Ising model on the Cairo pentagonal lattice, with J₁, J₂, J₃, W and h

The infinite Cairo pentagonal lattice has sites (0,0), (4,4) of type A and (1,−3), (−3,−1), (3,1), (−1,3) of type B, repeated with periods (8,0) and (0,8), with metric R² = x² + y². Each site has a spin σ = ±1, and H = Σ J σᵢσⱼ + Σ W σᵢσⱼσₖ − Σ h σᵢ, counting each pair once, with couplings labelled by symmetry class. W acts on every image of the right triangle (0,0), (3,1), (−1,3) (4/3 per site).

class | R² | example | pairs per site
1 | 8 | (5,−1) to (3,1), B–B | 1/3
2 | 10 | (0,0) to (3,1), A–B | 4/3
3 | 20 | (3,1) to (−1,3), B–B | 4/3

Bound the ground-state energy per site, E₀, for (J₁, J₂, J₃, W, h) = (4, 1, 1, −1, 1), (5, −3, 2, −1, 1) and (10, 1, 3, 1, 5).

With spatial averages M = ⟨σ⟩, C = ⟨σᵢσⱼ⟩ and T = ⟨σᵢσⱼσₖ⟩, the energy per site is E = (1/3)J₁C₁ + (4/3)J₂C₂ + (4/3)J₃C₃ + (4/3)WT − (1/3)hM_A − (2/3)hM_B. An inequality that holds in every state of a small cluster can be averaged over all the cluster's symmetry images. That makes it a linear constraint on these moments in any configuration, periodic or not. Below, a, b, c, … are the values on a cluster's sites, in order, and brackets give the classes of their pairs. Each step adds a constraint that the last optimum violates, and minimizes E again. The steps were picked from a wider search, with the final certificate known.

For (4, 1, 1, −1, 1), E = −(1/3)M_A − (2/3)M_B + (4/3)C₁ + (4/3)C₂ + (4/3)C₃ − (4/3)T. Term by term, E ≥ −19/3 at the moments (M_A, M_B, C₁, C₂, C₃, T) = (1, 1, −1, −1, −1, 1).
On the pair a (0,0), b (3,1) [types AB; in class 2], L₁ = ⟨(1−a)(1−b)⟩ = 1 − M_A − M_B + C₂ ≥ 0. It was −2 at the last optimum; now linear programming gives E ≥ −17/3 at (−1, 1, −1, −1, −1, 1).
On (3,1), (−1,3) [types BB; in class 3], L₂ = ⟨(1−a)(1−b)⟩ = 1 − 2M_B + C₃ ≥ 0. It was −2; now E ≥ −16/3 at (0, 0, −1, −1, −1, 1).
On the triangle a (3,1), b (−1,3), c (1,5) [types BBB; bc in class 1; ab, ac in 3], ⟨(a+b+c)²⟩ = 3 + 2C₁ + 4C₃ ≥ 1, as the sum is odd, so L₃ = 1 + C₁ + 2C₃ ≥ 0. It was −2; now E ≥ −25/6 at (−1/2, 1/2, −1, −1, 0, 1).
On (5,−1), (3,1) [types BB; in class 1], L₄ = ⟨(1−a)(1−b)⟩ = 1 − 2M_B + C₁ ≥ 0. It was −1; now E ≥ −4 at (0, 0, −1, −1, 0, 1).
On (0,0), (3,1), (−1,3) [types ABB; ab, ac in 2; bc in 3], (a+b+c)² ≥ 1 gives L₅ = 1 + 2C₂ + C₃ ≥ 0. It was −1; now E ≥ −7/2 at (1/2, 0, −1, −1/2, 0, 1).
On (0,0), (3,1), (−1,3) [types ABB; ab, ac in 2; bc in 3; abc in T], L₆ = ⟨(1−a)(1−b)(1−c)⟩ = 1 − M_A − 2M_B + 2C₂ + C₃ − T ≥ 0. It was −3/2; now E ≥ −3 at (1, −1, −1, −1/2, 0, 1).
On the sites of L₄, L₇ = ⟨(1+a)(1+b)⟩ = 1 + 2M_B + C₁ ≥ 0. It was −2, but (−1, 0, −1, −1/2, 0, 1) still reaches −3.
On (0,0), (3,1), (−1,3) [types ABB; bc in class 3; abc in T], ⟨(1+a)(1−b)(1+c) + (1+a)(1+b)(1−c)⟩ = 2 + 2M_A − 2C₃ − 2T, so L₈ = 1 + M_A − C₃ − T ≥ 0. It was −1; now E ≥ −8/3 at (0, 0, −1, 0, 0, 1).
The certificate is E + 8/3 = (1/2)L₃ + (2/3)L₆ + (1/3)L₇ + (1/3)L₈ + (1/2)(1 + C₁) + (1/3)(1 − T), in which no term is negative. From above, a search of periodic cells suggests σ = −1 only at (1,−3), (−3,−1), (3,1), (−1,3), (−4,4), (4,4), with periods (8,8), (8,−8) (12-site cell). Per cell 4 of 4, 8 of 16 and 8 of 16 pairs are antiparallel, which matches the optimum, so E₀ = −8/3.
Relative to the ordering energy (a uniformly random configuration’s energy minus this one’s), 8/3, the gap went 138%, 113%, 100%, 56%, 50%, 31%, 13%, 13%, 0, and dropping one constraint reopens it to 38% (L₃), 31% (L₆), 13% (L₇) or 13% (L₈). For general couplings the multipliers are (4J₃ − h)/6 on L₃, 2J₂/3 on L₆, (2J₂ − h)/3 on L₇, (2J₂ − h)/3 on L₈, (2J₁ − 4J₂ − 4J₃ + 3h)/6 on (1 + C₁) and (h − 4J₂ − 4W)/3 on (1 − T). Varying h alone, the proof holds for 0 ≤ h ≤ 2.

For (5, −3, 2, −1, 1), E = −(1/3)M_A − (2/3)M_B + (5/3)C₁ − 4C₂ + (8/3)C₃ − (4/3)T. With L₁ to L₈, E ≥ −22/3 at (1, 1/3, −1/3, 1, −1/3, 1).
On the sites of L₁, L₉ = ⟨(1−a)(1+b)⟩ = 1 − M_A + M_B − C₂ ≥ 0. It was −2/3; now E ≥ −64/9 at (1/3, 1/3, −1/3, 1, −1/3, 1).
On the sites of L₅, (b+c−a)² ≥ 1 gives L₁₀ = 1 − 2C₂ + C₃ ≥ 0. It was −4/3; now E ≥ −31/6 at (1/2, 0, −1, 1/2, 0, 1).
On the sites of L₆, L₁₁ = ⟨(1−a)(1+b)(1+c)⟩ = 1 − M_A + 2M_B − 2C₂ + C₃ − T ≥ 0. It was −3/2; now E ≥ −38/9 at (−1/3, 1/3, −1/3, 1/3, −1/3, 1).
On a (5,−1), b (0,0), c (3,1), d (−1,3), e (1,5) [types BABBB], add these lines, whose means follow the arrows:
  −d − 2(a + c) − 3e → −8M_B
  3de + 2ac → 5C₁
  −2bd → −2C₂
  3ce + cd → 4C₃
  2ab − 2be → 0, in a further class 4, with R² = 26
  ae − ad → 0, in a further class 7, with R² = 52
  −2bcd → −2T
Over 2⁵ states the least sum is −7, so L₁₂ = 7 − 8M_B + 5C₁ − 2C₂ + 4C₃ − 2T ≥ 0. It was −4/3; now E ≥ −25/6 at (−1/2, 0, −1, 1/2, 0, 1/2).
The certificate is E + 25/6 = (1/2)L₃ + (23/24)L₄ + (11/24)L₈ + (7/6)L₁₀ + (19/24)L₁₁ + (1/24)L₁₂. Take σ = +1 only at (−3,−1), (3,1), (7,3), (4,4), (1,5), with periods (8,8), (8,−8) (12-site cell). Per cell 4 of 4, 4 of 16 and 8 of 16 pairs are antiparallel, which matches the optimum, so E₀ = −25/6.
Relative to the ordering energy, 25/6, the gap went 76%, 71%, 24%, 1.3%, 0, and dropping one constraint reopens it to 0.57% (L₃), 6.7% (L₈), 30% (L₁₀), 18% (L₁₁) or 1.3% (L₁₂). Dropping just L₄ costs nothing. For general couplings the multipliers are (2J₁ + 4W − 3h)/6 on L₃, (20J₁ − 20J₂ − 40J₃ + 44W − 13h)/24 on L₄, (4J₁ − 4J₂ − 8J₃ − 4W − 9h)/24 on L₈, (4W − 4J₂ − h)/6 on L₁₀, (4J₁ − 4J₂ − 8J₃ − 4W − h)/24 on L₁₁ and (4J₂ + 8J₃ + 5h − 4J₁ − 12W)/24 on L₁₂. Varying h alone, the proof holds for 4/5 ≤ h ≤ 2.

For (10, 1, 3, 1, 5), E = −(5/3)M_A − (10/3)M_B + (10/3)C₁ + (4/3)C₂ + 4C₃ + (4/3)T. With L₁ to L₁₂, E ≥ −19/3 at (1, 0, −1, 0, 0, −1).
On the sites of L₈, ⟨(1−a)(1−b)(1+c) + (1−a)(1+b)(1−c)⟩ = 2 − 2M_A − 2C₃ + 2T, so L₁₃ = 1 − M_A − C₃ + T ≥ 0. It was −1; now E ≥ −53/9 at (1/3, 1/3, −1/3, −1/3, −1/3, −1).
On the sites of L₁₂, add:
  −3b → −3M_A
  −3(c + d) − 6e → −12M_B
  6de → 6C₁
  5bd + 3bc → 8C₂
  6ce + 3cd → 9C₃
  4be − 4ab → 0, in class 4
  2ae − 2ad → 0, in class 7
  3bcd → 3T
Over 2⁵ states the least sum is −13, so L₁₄ = 13 − 3M_A − 12M_B + 6C₁ + 8C₂ + 9C₃ + 3T ≥ 0. It was −8/3; now E ≥ −50/9 at (2/3, 1/3, −1/3, 0, −1/3, −2/3).
On a (1,−3), b (−3,−1), c (0,0), d (−5,1), e (3,1), f (−1,3), g (1,5) [types BBABBBB], add:
  −2(d + e + f + g) → −8M_B
  2(bd + fg) → 4C₁
  4df + 2eg + ae + bf + ef − ab → 8C₃
  2dg − 2ad → 0, in class 7
  abc + ace + bcf + cef → 4T
Over 2⁷ states the least sum is −8, so L₁₅ = 2 − 2M_B + C₁ + 2C₃ + T ≥ 0. It was −1/3; now E ≥ −83/15 at (3/5, 1/5, −3/5, −1/5, −1/5, −3/5).
The certificate is E + 83/15 = (2/5)L₁ + (28/15)L₃ + (7/10)L₄ + (11/12)L₁₃ + (7/60)L₁₄ + (1/15)L₁₅. Take σ = −1 only where 4x + 3y ≡ 0, 3, 9, 17, 19, 20, 21, 23, 31, 37 mod 40 (30-site cell). Per cell 8 of 10, 24 of 40 and 24 of 40 pairs are antiparallel, which matches the optimum, so E₀ = −83/15.
Relative to the ordering energy, 83/15, the gap went 14%, 6.4%, 0.40%, 0, and dropping one constraint reopens it to 22% (L₃), 8.4% (L₄), 14% (L₁₃), 2.4% (L₁₄) or 0.40% (L₁₅). Dropping just L₁ costs nothing. The simpler choice of σ = −1 only at (1,−3), (5,−1), (−5,1), (−1,3), (4,4), with periods (8,8), (8,−8) (12-site cell) has moments (1/2, 0, −1, −1/2, 0, −1/2), so the certificate's nonzero term is L₁₅ = 1/2, and it lies (1/15)·(1/2) = 1/30 above the lower bound.

The searches whose results were kept took 0.6 s.